Gap of a frustration-free condensate with 3 modes

N bosons with annihilators a, b, c have the Hamiltonian H/N, where H = 2B₁†B₁ + B₂†B₂ + B₃†B₃ and
B₁ = ab − bc
B₂ = ac − b²
B₃ = b² − c²
Bound the least nonzero level Δ as N → ∞.

All bounds are rounded outwards (lower ones down, upper ones up). The percentage width comes from the printed bounds.

H is a sum of positive terms hᵢⱼ, one for each pair of particles. On monomials in the creation operators it acts by differentiation, and is an integer matrix. Two particles: H = [[2,−2], [−2,2]] on ab,bc; H = [[1,−2,0], [−1,4,−2], [0,−2,2]] on ac,b²,c²; and H = 0 on any other pair. So a pair term has norm at most 5.562.

Upper bounds. A condensate φ on which every B vanishes has zero energy. Move one boson to an eigenvector of the weighted sum of ∇B∇Bᵀ/|φ|². That state is an eigenstate of H/N up to an error of order 1/√N, so each nonzero eigenvalue x is at least Δ. For example, by amplitudes a:b:c,
1:0:0 has [[0,0,0], [0,2,0], [0,0,1]], x(x − 1)(x − 2) = 0, so Δ ≤ 1.
1:1:1 has [[3,−2,−1], [−2,8,−6], [−1,−6,7]]/3, x(3x² − 18x + 20) = 0, so Δ ≤ (9 − √21)/3 ≤ 1.473.

Lower bounds. H² sums products of pair terms that coincide (≥ 0), share one particle (T) or are disjoint (R ≥ 0). If T + tR ≥ κH for n particles and some fixed t, averaging over the n-subsets of N particles gives T + tR(n − 3)/(N − 3) ≥ κH(N − 2)/(n − 2). For large N the left side is at most H², so Δ ≥ κ/(n − 2). For n = 3, κ is the least generalized eigenvalue away from the zero mode. On the classes of connected states on which H acts:
a²b,abc,b³,bc²: H = [[4,−2,0,0], [−4,5,−6,−4], [0,−1,12,−2], [0,−2,−6,6]], T = [[8,−10,12,8], [−20,28,−48,−20], [4,−8,96,−20], [8,−10,−60,32]], 5κ³ − 70κ² + 246κ − 72 = 0, κ = 0.3214
a²c,ab²,ac²,b²c,c³: H = [[2,−2,0,0,0], [−2,8,−2,−4,0], [0,−2,4,−2,0], [0,−4,−2,8,−6], [0,0,0,−2,6]], T = [[2,−10,0,8,0], [−10,50,−4,−44,24], [0,−4,10,−6,0], [8,−44,−6,58,−48], [0,8,0,−16,24]], (κ − 3)(5κ³ − 53κ² + 88κ + 32) = 0, κ = −0.3057
That proves nothing.
For n = 4, t = 1, κ is the least generalized eigenvalue away from the zero mode. On the classes of connected states on which H acts:
a³b,a²bc,ab³,abc²,b³c,bc³: H = [[6,−2,0,0,0,0], [−6,8,−6,−4,0,0], [0,−2,18,−2,−6,0], [0,−4,−6,10,−6,−6], [0,0,−6,−2,18,−6], [0,0,0,−2,−6,12]], T + R = [[24,−20,12,8,0,0], [−60,74,−102,−48,60,24], [12,−34,294,−24,−180,48], [24,−48,−72,114,−66,−84], [0,20,−180,−22,318,−132], [0,8,48,−28,−132,144]], 17κ⁵ − 865κ⁴ + 15710κ³ − 123324κ² + 380000κ − 240128 = 0, κ = 0.8354
the 8 states connected to a³c: κ = −0.01838
That proves nothing.

Lower bounds on Δ as n grows. Knabe's version uses only the n-particle gap ε and the pair term's norm, and the other columns are κ/(n − 2):
n | largest matrix | gap ε of H ≥ | Knabe (ε − 5.562)/(n − 2) | t = 0 | t = 1 | t = 100 | seconds
3 | 5 | 2.087 | none | fails (≈ −0.31) | fails (≈ −0.31) | fails (≈ −0.31) | 0.01
4 | 8 | 2.728 | none | fails (≈ −0.093) | fails (≈ −0.0092) | 0.255 | 0.01
5 | 11 | 3.431 | none | 0.0204 | 0.168 | 0.581 | 0.02
7 | 19 | 5.093 | none | 0.150 | 0.405 | 0.902 | 0.03
10 | 35 | 8.066 | 0.313 | 0.250 | 0.627 | 0.989 | 0.03
15 | 71 | 13.22 | 0.589 | 0.322 | 0.790 | 0.9965 | 0.05
25 | 181 | 23.29 | 0.770 | 0.364 | 0.884 | 0.9981 | 0.3

So 0.9981 ≤ Δ ≤ 1, a width of 0.19% of the upper bound. A worst state (uncertified) at n = 25, t = 100 has mean composition 96:≈0:4%, against 100:0:0% for the best condensate above.